The 5fπ level of BLi⁷⁺ at R = 4 bohr

An electron in ℝ³ has H = −½Δ − 5/r_A − 3/r_B in atomic units, with A and B fixed 4 apart. In ξ = (r_A+r_B)/4 and η = (r_B−r_A)/4, 5fπ has axial angular momentum m = 1, one node in ξ and 2 nodes in η. We enclose the 5fπ eigenvalue E.

Bounds are rounded outwards (lower ones down, upper ones up). Gaps and percentages come from the printed numbers, unless stated otherwise.

At R = 0 the level is the 5f state of charge 8, at −32/25. 3pπ, 4dπ and 5fπ never cross, so at large R they end at −25/18 (n = 3 on A), −25/32 (n = 4 on A) and −1/2 (n = 3 on B) (in a tie B's state is lower, as it feels the larger neighbour), 5fπ with parabolic numbers n₁ = 1, n₂ = 0.

With E = −(1/8)p², 2r_Ar_B(H−E) splits into
X = −∂(ξ²−1)∂ + 1/(ξ²−1) + p²(ξ²−1) − 32ξ on ξ > 1 and Y = −∂(1−η²)∂ + 1/(1−η²) + p²(1−η²) − 8η on |η| < 1.
Let α be X's second eigenvalue, and β Y's third. Both grow with p, and they cancel at the p of 5fπ. So any p and λ with α ≥ λ ≥ −β prove E ≥ −(1/8)p², and the reverse inequalities prove the reverse.

For a lower bound take p = 3.25 and λ = −18, and put ν = 32/2p = 64/13 and x = 6.5(ξ−1). Expand in Laguerre functions, f = √x e^(−x/2) Σ cₖLₖ⁽¹⁾(x), whose squared norms go as the binomials C(k+1,1). X is the diagonal 13(k+1) − ν(ν−1) − 32, plus D†D with D = x d/dx + x/2 − 51/13, minus 3.25/(x+13). D†D is a sum of squares that link neighbouring k. The last term is −1/4 plus more squares, since f²x/(x+13) is the minimum of (f−d)² + xd²/13 over a second series d with coefficients dₖ. Dropping the squares that reach k ≥ 4 can only lower X + 18. It leaves a diagonal tail ≥ 31.4 and this form, exact in the proof and rounded here:
−20.56c₀² − 15.13c₁² + 16.31c₂² + 73.75c₃² + (3.423c₀ + 2c₁)² + 2(2.423c₁ + 3c₂)² + 3(1.423c₂ + 4c₃)² + 0.25(c₀ − d₀)² + 0.5(c₁ − d₁)² + 0.75(c₂ − d₂)² + (c₃ − d₃)² + 0.03846(d₀ − d₁)² + 0.1154(d₁ − d₂)² + 0.2308(d₂ − d₃)².
Gaussian elimination, here and below on the exact form, gives the pivots 0.288 (d₀), −8.81 (c₀), 0.649 (d₁), 6.01 (c₁), 1.07 (d₂), 5.70 (c₂), 1.18 (d₃), 71.2 (c₃). Each negative one counts an eigenvalue under λ, and with one negative pivot, α ≥ −18.

On series Σ (2l+1)uₗPₗ⁽¹⁾(η) of associated Legendre functions, Y − 18 has the form Σ C(l+1,2)[(2l+1)(l²+l−26)uₗ² + 8(l+2)(uₗ−uₗ₊₁)² + 10.5625(l+2)(l+3)(uₗ−uₗ₊₂)²/(2l+3)]. Dropping the squares that reach l ≥ 7 leaves a tail ≥ 30 and this symmetric 6×6 band matrix:
l | diagonal | to l+1 | to l+2 | pivot
1 | −22.65 | −24 | −25.35 | −22.7
2 | −89.46 | −96 | −90.54 | −64.0
3 | −15.4 | −240 | −211.3 | 87.6
4 | 673.8 | −480 | −403.3 | 571
5 | 2191 | −840 | – | 496
6 | 5611 | – | – | 1251
With 2 negative pivots, β ≥ 18 and E ≥ −(1/8)(3.25)² ≥ −1.321.

For an upper bound keep every square, but set the coefficients with k ≥ 4 or l ≥ 7 to zero, which can only raise α and β. At p = 3.22, λ = −18.2 and ν = 800/161, X + 18.2 gives
−20.89c₀² − 16.02c₁² + 14.61c₂² + 70.99c₃² + (3.469c₀ + 2c₁)² + 2(2.469c₁ + 3c₂)² + 3(1.469c₂ + 4c₃)² + 4(0.4689c₃)² + 0.25(c₀ − d₀)² + 0.5(c₁ − d₁)² + 0.75(c₂ − d₂)² + (c₃ − d₃)² + 0.03882(d₀ − d₁)² + 0.1165(d₁ − d₂)² + 0.2329(d₂ − d₃)² + 0.3882d₃²,
with pivots 0.289 (d₀), −8.82 (c₀), 0.650 (d₁), 5.70 (c₁), 1.08 (d₂), 1.07 (c₂), 1.56 (d₃), −169 (c₃), so α < −18.2. Y − 18.2 gives Σ C(l+1,2)[(2l+1)(l²+l−26.2)uₗ² + 8(l+2)(uₗ−uₗ₊₁)² + 10.3684(l+2)(l+3)(uₗ−uₗ₊₂)²/(2l+3)]:
l | diagonal | to l+1 | to l+2 | pivot
1 | −23.72 | −24 | −24.88 | −23.7
2 | −94.13 | −96 | −88.87 | −69.8
3 | −28.15 | −240 | −207.4 | 69.8
4 | 646.8 | −480 | −395.9 | 438
5 | 2824 | −840 | – | 252
6 | 7938 | – | – | −3582
With 3 negative pivots, β < 18.2 and E < −1.296.

Keeping N Laguerre and L Legendre terms, and tuning p, gives these bounds on E. The spreads are the distances between the two bounds on α, and on β, at the true p.
N | L | α spread | β spread | lower | upper | gap/(−E) | time
0 | 0 | – | – | −2.66 | none | – | 8 ms
3 | 4 | 0.3 | 3 | −1.41 | −1.26 | 12% | 10 ms
4 | 6 | 0.0009 | 0.2 | −1.311 | −1.300 | 0.85% | 10 ms
4 | 8 | 0.0009 | 0.001 | −1.300973 | −1.300878 | 0.0073% | 10 ms
5 | 10 | 2×10⁻⁶ | 2×10⁻⁶ | −1.30089603 | −1.30089584 | 1.5×10⁻⁵% | 20 ms
6 | 12 | 3×10⁻⁸ | 2×10⁻⁹ | −1.3008958819 | −1.3008958806 | 1.0×10⁻⁷% | 20 ms
The first row, with no squares, solves 8p + 16/p − 256/p² = 28.25. With long cuts but one whole group of squares omitted, the bound is −1.70 without 8(1−η) (31% too low), −1.65 without p²(1−η²) (27% too low), −1.59 without D†D (22% too low) and −1.3034 without the differences of the dₖ (0.19% too low).

Uncertified, the eigenfunctions of X and Y for 5fπ have ⟨ξ⟩ = 1.717, ⟨ξ²⟩ = 3.316, ⟨η⟩ = −0.161 and ⟨η²⟩ = 0.465. So ⟨1/r_A⟩ = (1/2)(1.717 − 0.161)/(3.316 − 0.465) = 0.273, ⟨1/r_B⟩ = (1/2)(1.717 + 0.161)/(3.316 − 0.465) = 0.329. Their unrounded values give ⟨−½Δ⟩ = 1.05 and, by the virial theorem, dE/dR = 0.063.

Changing B's charge at R = 4, cuts that reach a gap of 0.01% before rounding give:
Z_B | p | N | L | E
0 | 2.0 | 5 | 9 | [−0.50001, −0.49999]
0.75 | 2.3 | 5 | 9 | [−0.65840, −0.65838]
1.5 | 2.6 | 4 | 9 | [−0.84412, −0.84403]
2.25 | 2.9 | 4 | 9 | [−1.0601, −1.0599]
3 | 3.2 | 4 | 8 | [−1.3010, −1.3008]
3.75 | 3.5 | 4 | 8 | [−1.5447, −1.5445]
4.5 | 3.8 | 4 | 8 | [−1.7804, −1.7802]